Covering a molecule with small reduced density matrices: 5 electrons in 6 orbitals of V(CH₃)₃⁻

V(CH₃)₃⁻, trigonal planar at the metal. Its heavy atoms lie in the xz plane. Bond lengths in Å: V–C10 2.13. We keep 5 electrons in 6 localized ROHF/def2-SVP orbitals of the doublet, and freeze the other 46. Filled in the mean field: 1 = σ(V–C10), 2 = d(V). Half filled: 3 = dxy(V). Empty: 4 = sd(V), 5 = d′(V), 6 = σ*(V–C10).

H = Σ h_pq E_pq + ½ Σ (pq|rs)(E_pq E_rs − δ_qr E_ps), where E_pq = a_p†a_q + b_p†b_q, and a and b annihilate up and down electrons. Our bounds are for this finite model, defined by these rounded integrals, with h_pq = h_qp, (pq|rs) = (qp|rs) = (rs|pq) and all others zero. Repulsion integrals under 4 were replaced by their mean field. All energies are in millihartree.
h11 = −1726, h22 = −1920, h33 = −2074, h44 = −1487, h55 = −1993, h66 = −1394, h12 = −15, h13 = 1, h14 = 128, h16 = −133, h23 = 1, h24 = −182, h26 = −218, h36 = −9, h46 = 514
(11|11) = 568, (11|22) = 298, (11|33) = 332, (11|44) = 278, (11|55) = 311, (11|66) = 325, (22|22) = 611, (22|33) = 619, (22|44) = 465, (22|55) = 618, (22|66) = 439, (33|33) = 730, (33|44) = 501, (33|55) = 654, (33|66) = 488, (44|44) = 418, (44|55) = 493, (44|66) = 383, (55|55) = 689, (55|66) = 461, (66|66) = 391
(13|13) = 6, (14|14) = 8, (16|16) = 50, (23|23) = 25, (24|24) = 36, (25|25) = 15, (26|26) = 30, (34|34) = 15, (35|35) = 27, (36|36) = 11, (45|45) = 20, (46|46) = 70, (56|56) = 15
(11|14) = −10, (11|16) = −69, (11|24) = 19, (11|26) = 24, (11|46) = −47, (22|12) = 14, (22|14) = −36, (22|16) = 67, (22|24) = 76, (22|26) = 80, (22|36) = 4, (22|46) = −130, (33|12) = 16, (33|14) = −47, (33|16) = 78, (33|24) = 72, (33|26) = 91, (33|34) = 4, (33|36) = 4, (33|46) = −164, (44|12) = 8, (44|14) = −30, (44|16) = 53, (44|24) = 58, (44|26) = 45, (44|46) = −105, (55|12) = 15, (55|14) = −40, (55|16) = 72, (55|23) = −8, (55|24) = 85, (55|26) = 81, (55|36) = 7, (55|46) = −146, (66|12) = 10, (66|14) = −30, (66|16) = 31, (66|24) = 42, (66|26) = 52, (66|46) = −102
(12|26) = 7, (12|46) = −5, (13|36) = 5, (14|16) = −9, (14|24) = −7, (14|26) = −7, (14|46) = 20, (15|56) = 4, (16|24) = 11, (16|26) = 13, (16|46) = −26, (23|34) = 9, (24|26) = 7, (24|46) = −27, (25|56) = 4, (26|46) = −26, (34|36) = −7, (35|45) = 4, (45|56) = −10

We want to raise a lower bound on the energy E of the lowest doublet by treating small clusters of orbitals exactly. Which clusters should they be, and how much does it matter that they agree where they overlap? The variational 2-RDM (two-electron reduced density matrix) lower bound, or bootstrap, is a semidefinite program. Its unknowns are the one- and two-body moments (expectation values), and it minimizes ⟨H⟩ under conditions that the true state meets. The moments that it finds, the minimizer, need not be those of any state. They can be taken real, and averaged over spin rotations and the changes of orbitals' signs that leave H unchanged. For an open shell, averaging over rotations makes the program smaller but the bound weaker. We start with the sum rules ⟨N⟩ = 5, ⟨E_pq N⟩ = 5⟨E_pq⟩ and ⟨S²⟩ = ¾, and with ⟨O†O⟩ ≥ 0 for every O that removes two electrons (the P condition), adds two (Q) or moves one (G). At each step we try several further conditions, and keep the cheapest that gains at least nine tenths as much as the best.

For orbital 1, say, α1 = a1†a1, β1 = b1†b1, α1′ = 1 − α1, n1 = E11, m1 = 2 − n1, q1 = n1 − 1, S1 is its spin, and z1, s1 and d1 project on zero, single and double occupation. A configuration lists the number of electrons in each orbital. The upper bound comes from a truncated configuration-interaction (CI) trial state, here CI in the configurations 221000, 201020, 211100, 201200, 211001, 210020, 111101, 201002, 201101, 212000, 021002 and 111002, at −5137.682. Its main configurations, with their weights rounded down, are 221000 91.8%, 201020 2.8%, 211100 2.1%, 201200 1.2%, 211001 0.53%, 201002 0.26%. We build several such states with the help of full CI, which is affordable here, and pick one with a small error. Full CI also guides the search, by showing how much is left to gain. Numbers are computed in floating point unless they are called proved. Proved bounds are rounded outwards. Unproved energies and gains can be off by 1 in their last digit, as we round them so that they add up. Working uses the printed numbers, an expectation value given without working uses the unrounded moments, and a 0 may be a small number rounded.

Step 1. P, Q and G give −5145.025, which leaves a gap of 7.343. We show a few of the moments, rounded, in units of 10⁻⁴. We mostly pick ones that differ a lot from the trial state's, or that a test below depends on.
moment | meaning | trial state | minimizer
m2 | holes in d(V) | 1266 | 3053
s3 | dxy(V) singly occupied | 9972 | 8804
m1n4 | holes in σ(V–C10) times electrons in sd(V) | 21 | 224
m1n6 | holes in σ(V–C10) times electrons in σ*(V–C10) | 96 | 320
m2q3 | holes in d(V) times excess electrons in dxy(V) | −8 | −125
E64 | an electron from sd(V) to σ*(V–C10) | −225 | −416
E32² | a pair from d(V) to dxy(V) | 0 | −1488
Against the trial state, the minimizer changes the terms of H that move no electrons by +21.26. Among the others, it saves most on moving an electron from sd(V) to σ*(V–C10) (−8.39), then a pair from d(V) to dxy(V) (−3.72), then a pair from σ(V–C10) to σ*(V–C10) (−3.54).

Erdahl's T1 condition is ⟨O†O + OO†⟩ ≥ 0 for any sum O of products of three annihilators. The three-body terms cancel. T2 is like T1, but for products of a creator followed by two annihilators. The negative eigenvalues of the whole T1 matrix, over spin orbitals, add up to −3546 in those units, with most weight on products of the orbitals 225 (15%), 235 (13%), 335 (11%) and 146 (11%). Those of T2 add up to −12413, led by 4†25 (6%), 2†33 (6%), 3†23 (5%) and 3†25 (4%).

To find the numbered tests, we scan thousands of simple inequalities at the minimizer, and pick a few that it breaks, favouring short ones with a large estimated gain.

(1) X = α4 + α6 − α1′ takes integer values, so X(X − 1) ≥ 0.
⟨½X(X − 1)⟩ = ⟨α1′ − α1′α4 − α1′α6 + α4α6⟩ = 98 − 70 − 85 + 15 = −42, which is impossible. The trial state gives 0.

(2) An orbital that is empty or doubly occupied acts as a spin ½ (Anderson's pseudospin), which adding a pair flips. W = ¼[(n2 − 1)(n3 − 1) − (E23² + E32²)] is a product of the pseudospins of d(V) and dxy(V). It is ¼ or −¾ if neither is singly occupied, and otherwise 0. So W ≤ ¼(1 − s3).
⟨¼(1 − s3) − W⟩ = ⟨¼ − ¼ q3 − ¼ s3 + ¼ m2q3 + ½ E32²⟩ = 2500 − ¼(−268) − ¼(8804) + ¼(−125) + ½(−1488) ≈ −409, which is impossible. The trial state gives 7.

We can ask that a few orbitals have a positive reduced density matrix, with only the electron numbers and spins that the other orbitals can complete. Its higher moments are new unknowns, shared with any other condition on those orbitals.
A condition's cost is its number of Lagrange multipliers: one for an equation or inequality, and r(r + 1)/2 for each spin block with r rows, which makes 2034 for P, Q and G. Its least eigenvalue is that of its matrix at the current minimizer, in the moments' units, with a row for each distinct product of operators. Its gain is the rise in the bound when we add it and solve again. A density matrix has a row for each allowed state. Higher moments are chosen to make the least eigenvalue as large as possible, even where kept conditions share them.
We rank the small sets of orbitals by an estimate of their gain, and try the leading ones and a few others.
condition | cost | least eigenvalue | gain
density matrix of {2,3} | 15 | −212 | 0.675
density matrix of {1,4,6} | 104 | −3.2 | 0.748
density matrix of {2,3,4} | 104 | −63 | 1.858
density matrix of {2,3,5} | 104 | −53 | 1.033
density matrix of {2,3,6} | 104 | −59 | 1.092
density matrix of {2,4,5} | 104 | −16 | 0.466
We keep the density matrix of {2,3,4}, and the gap falls to 5.485.

T2′ extends T2 by letting each of its two squares add its own single annihilators, on any of the same orbitals, to O. Braces limit O to some orbitals. Doublet or quartet limits O to that spin. Three-positivity is ⟨O†O⟩ ≥ 0 for every O with terms of degree one and three, with the three-body moments as new unknowns.
How much of that density matrix was needed? Each of these follows from it, and is tried in its place.
condition | cost | least eigenvalue | gain | part of its gain
T1 on {2,3,4} | 37 | −177 | 0.231 | 12%
quartet T2 on {2,3,4} | 45 | −59 | 0.081 | 4%
density matrices of {2,3}, {2,4} and {3,4} | 45 | −212 | 0.682 | 37%
T2′ on {2,3,4} | 606 | −827 | 1.491 | 80%
T1 on {2,3,4} plus T2′ on {2,3,4} | 643 | – | 1.491 | 80%
three-positivity on {2,3,4} | 1094 | −488 | 1.764 | 95%

Step 2.
moment | meaning | trial state | minimizer
n5 | electrons in d′(V) | 613 | 1254
s3 | dxy(V) singly occupied | 9972 | 9359
z1 | σ(V–C10) empty | 14 | 55
m1n6 | holes in σ(V–C10) times electrons in σ*(V–C10) | 96 | 310
E61² | a pair from σ(V–C10) to σ*(V–C10) | −705 | −1424

(3) W = 3 S1·S4 + 2 S1·S2 vanishes unless σ(V–C10) has an unpaired electron. If only orbital 4 has one too, W ≥ −9/4, and if only 2 has, W ≥ −3/2. If both have, W is 5/4 in the quartet and −5/4 ± ½√7 in the doublets. So, rounding down, W ≥ −(21/8) s1.
⟨(21/8) s1 + 3 S1·S4 + 2 S1·S2⟩ = (21/8)(69) + 3(−64) + 2(−61) ≈ −133, which is impossible. The trial state gives 36.

(4) X = α4 + β6 − α1′ takes integer values, so X(X − 1) ≥ 0.
⟨½X(X − 1)⟩ = ⟨α1′ − α1′α4 − α1′β6 + α4β6⟩ = 90 − 68 − 73 + 15 = −36, which is impossible. The trial state gives 14.6.

An independent density matrix keeps its higher moments to itself, which matters only if it has two or more orbitals in common with another.
condition | cost | least eigenvalue | gain if independent | gain
density matrix of {1,2,4} | 104 | −2.5 | 0.264 | 0.305
density matrix of {1,4,6} | 104 | −3.4 | – | 0.936
density matrix of {2,3,5} | 104 | −21 | 0.231 | 0.247
density matrix of {2,3,6} | 104 | −2.4 | 0.150 | 0.151
density matrix of {3,4,6} | 104 | −4.0 | 0.467 | 0.662
We keep the density matrix of {1,4,6}, and the gap falls to 4.549.

Step 3.
moment | meaning | trial state | minimizer
d5 | d′(V) doubly occupied | 306 | 628
n5 | electrons in d′(V) | 613 | 1484
s3 | dxy(V) singly occupied | 9972 | 9379
S3·S5 | spin correlation of dxy(V) and d′(V) | 0 | 311
E61² | a pair from σ(V–C10) to σ*(V–C10) | −705 | −1284

The negative eigenvalues of T1 add up to −1478, led by 235 (33%), 146 (11%), 126 (10%) and 124 (7%). Those of T2 add up to −5733, led by 5†35 (12%), 3†25 (5%), 6†25 (4%) and 2†16 (4%).

(5) The spin of dxy(V) can couple to d′(V) only while that holds one electron, and S3·S5 is −¾ in a singlet and ¼ in a triplet. So S3·S5 ≤ ¼ s5.
⟨¼ s5 − S3·S5⟩ = ¼(228) − 311 = −254, which is impossible. The trial state gives 0.

condition | cost | least eigenvalue | gain if independent | gain
density matrix of {3,5} | 15 | −127 | – | 0.183
density matrix of {1,2,4} | 104 | −1.3 | 0.097 | 0.257
density matrix of {1,3,5} | 104 | −32 | – | 0.190
density matrix of {3,4,5} | 104 | −32 | 0.235 | 0.236
density matrix of {3,4,6} | 104 | −3.3 | 0.246 | 0.418
density matrix of {3,5,6} | 104 | −32 | – | 0.229
We keep the density matrix of {3,4,6}, and the gap falls to 4.131.

Step 4.
moment | meaning | trial state | minimizer
d5 | d′(V) doubly occupied | 306 | 600
n5 | electrons in d′(V) | 613 | 1477
S3·S5 | spin correlation of dxy(V) and d′(V) | 0 | 310
E61 | an electron from σ(V–C10) to σ*(V–C10) | 14 | 405
E61² | a pair from σ(V–C10) to σ*(V–C10) | −705 | −1219
Against the trial state, the minimizer changes the terms of H that move no electrons by +9.69. Among the others, it saves most on moving a pair from σ(V–C10) to σ*(V–C10) (−2.57), then an electron from σ(V–C10) to σ*(V–C10) (−1.54), then an electron from σ(V–C10) to d(V) (−1.29).

(6) W = S2·S5 − 3 S3·S5 vanishes unless d′(V) has an unpaired electron. If only orbital 2 has one too, W ≥ −¾, and if only 3 has, W ≥ −¾. If both have, W is −½ in the quartet and ½ ± ½√13 in the doublets. So, rounding down, W ≥ −(11/8) s5.
⟨(11/8) s5 + S2·S5 − 3 S3·S5⟩ = (11/8)(277) + (−15) − 3(310) ≈ −564, which is impossible. The trial state gives 0.

condition | cost | least eigenvalue | gain if independent | gain
density matrix of {1,2,4} | 104 | −0.83 | 0.048 | 0.167
density matrix of {1,3,5} | 104 | −30 | – | 0.168
density matrix of {2,3,5} | 104 | −31 | 0.240 | 0.245
density matrix of {2,5,6} | 104 | −0.22 | – | 0.000
density matrix of {3,4,5} | 104 | −31 | 0.227 | 0.228
density matrix of {3,5,6} | 104 | −30 | 0.172 | 0.177
We keep the density matrix of {2,3,5}, and the gap falls to 3.886.

Step 5.
moment | meaning | trial state | minimizer
m2 | holes in d(V) | 1266 | 1975
n5 | electrons in d′(V) | 613 | 1252
s3 | dxy(V) singly occupied | 9972 | 9628
E61 | an electron from σ(V–C10) to σ*(V–C10) | 14 | 402
E61² | a pair from σ(V–C10) to σ*(V–C10) | −705 | −1197

The negative eigenvalues of T1 add up to −815, led by 146 (18%), 126 (18%), 136 (10%) and 124 (8%). Those of T2 add up to −3734, led by 6†25 (6%), 2†16 (5%), 5†16 (4%) and 4†16 (4%).

condition | cost | least eigenvalue | gain if independent | gain
density matrix of {1,2,4} | 104 | −0.69 | 0.030 | 0.134
density matrix of {2,4,6} | 104 | −1.5 | 0.145 | 0.264
density matrix of {3,4,5} | 104 | −6.3 | 0.045 | 0.052
density matrix of {3,5,6} | 104 | −0.85 | 0.005 | 0.021
density matrix of {4,5,6} | 104 | −1.6 | 0.032 | 0.047
The last addition has cut the gain of the density matrix of {3,5,6} from 0.177 to 0.021. We keep the density matrix of {2,4,6}, and the gap falls to 3.622.

These five additions cost 520. Leaving out each addition in turn would lose 1.264, 0.750, 0.205, 0.182 and 0.264. For comparison, P, Q and G would leave 3.050 with the density matrices of all triples at a cost of 2080, or 3.352 with all of T1 at a cost of 2695, or 1.238 with all of T2′ at a cost of 30201.

For the member of the multiplet with Sz = S, which S₊ annihilates, instead of the average over rotations, P, Q and G alone would cost 5772 and leave an energy gap of 3.032.

For the conditions that we kept, the Lagrange multipliers write H as a constant plus terms with nonnegative expectation values (a sum-of-squares certificate, too long to print). Rounding them and the trial state, checking in exact arithmetic and rounding the result outwards proves −5141.304 ≤ E ≤ −5137.682.
Evaluating the certificate in the trial state shows where the remaining gap is, rounded so as to add up: 0.528 in P, 0.182 in Q, 2.154 in G, 0.252 in the density matrix of {2,3,4}, 0.186 in the density matrix of {1,4,6}, 0.201 in the density matrix of {3,4,6}, 0.031 in the density matrix of {2,3,5} and 0.088 in the density matrix of {2,4,6}. Full CI gives −5138.662, so 0.980 of the gap is the trial state's own error.